Stability against breakup of charges (+1, −2, +4, −3) of masses (10, 10, 5, 1)

Four point charges move in continuous three-dimensional space, with H = Σ pᵢ²/2mᵢ + Σᵢ<ⱼ qᵢqⱼ/rᵢⱼ and ħ = 1. Particles 1 to 4 have charges +1, −2, +4, −3 and masses 10, 10, 5, 1. E is the bottom of the spectrum, at zero total momentum. Labels such as 12 name groups of particles. Is there a bound state, and by how much?

All bounds are rounded outwards (lower ones down, upper ones up). Percentages come from the printed numbers and, except the first trial function's, are rounded down.

By the HVZ theorem the continuum starts at the lowest breakup into two fragments. A trial energy proves binding only against lower bounds on those. A fragment with no attraction counts as 0, and a pair with attraction −g/r and ν = 1/mᵢ + 1/mⱼ has −g²/(2ν). Triples are bounded below by a verified local energy (Barta) or by their pairs. Upper bounds come from Gaussians or from their own breakups. Rounded outwards:
12: g = 2, ν = 0.2, energy −10
14: g = 3, ν = 1.1, energy [−4.091, −4.090]
23: g = 8, ν = 0.3, energy [−106.667, −106.666]
34: g = 12, ν = 1.2, energy −60
123: [−106.841, −106.666], not shown to be below its pair 23
124: [−10.017, −10.000], not shown to be below its pair 12
134: [−60.090, −60.000], not shown to be below its pair 34
234: [−124.960, −124.583], at least 16% below its pair 23

The breakups are:
fragments | their charges | energy
234 + 1 | −1, +1 | [−124.960, −124.583]
14 + 23 | −2, +2 | [−110.758, −110.756]
123 + 4 | +3, −3 | [−106.841, −106.666]
12 + 34 | −1, +1 | −70
134 + 2 | +2, −2 | [−60.090, −60.000]
124 + 3 | −4, +4 | [−10.017, −10.000]
13 + 24 | +5, −5 | 0
The lowest is 234 + 1. If the lowest breakup has oppositely charged fragments, their 1/r tail binds them. Here every breakup is of that type. So the system is bound whatever a trial function gives.

A first trial function is exp(−Σ aᵢⱼrᵢⱼ²), with a₁₂ = 1.7, a₁₄ = 0.86, a₂₃ = 200, a₃₄ = 7.7 and the rest zero. Its kinetic energy is (3/2)Σaν ≈ (3/2)(1.7 × 0.2 + 0.86 × 1.1 + 200 × 0.3 + 7.7 × 1.2) ≈ 105.8. Each ⟨1/r⟩ is √(8/(πΩ)), where Ω is the pair's resistance in a network of conductances aᵢⱼ: Ω₁₂ = 0.4048, Ω₁₃ = 0.4066, Ω₁₄ = 0.4458, Ω₂₃ = 0.004987, Ω₂₄ = 0.1252, Ω₃₄ = 0.1209. The potential energy is −2 × 2.508 + 4 × 2.503 − 3 × 2.390 − 8 × 22.60 + 6 × 4.510 − 12 × 4.589 ≈ −211.0. The total, about −105.2, is 16% short of −124.960.

Sums of such Gaussians, with every aᵢⱼ locally optimized as a random search adds terms, under a growing cap on their widths, give in ball arithmetic the upper bounds U. Margins are relative, and rounded down.
Gaussians | U | margin below −124.960 | below −124.583 (no proof) | seconds
1 | −105.9 | −15.3% | −15.0% | 0.02
3 | −121.3 | −2.93% | −2.64% | 0.06
8 | −125.3 | 0.272% | 0.575% | 0.2
20 | −126.150 | 0.952% | 1.25% | 0.7
60 | −126.315 | 1.08% | 1.39% | 2.3
200 | −126.331 | 1.09% | 1.40% | 11

U first passes −124.960 with eight Gaussians. The system is bound, by at least 1.37. A separate splitting of H into triples gives E ≥ −128.06, so the binding energy is at most 3.48.

In the last trial state (⟨1/r⟩ is rounded so as to raise the energy, and ⟨r⟩ is uncertified):
pairs | qᵢqⱼ | ⟨1/r⟩ | ⟨r⟩ | ⟨r⟩ of the pair alone
12 | −2 | 2.7033 | 0.467 | 0.150
13 | +4 | 2.6800 | 0.468 | –
14 | −3 | 2.8349 | 0.489 | 0.550
23 | −8 | 26.239 | 0.0576 | 0.0563
24 | +6 | 5.6334 | 0.254 | –
34 | −12 | 6.1127 | 0.250 | 0.150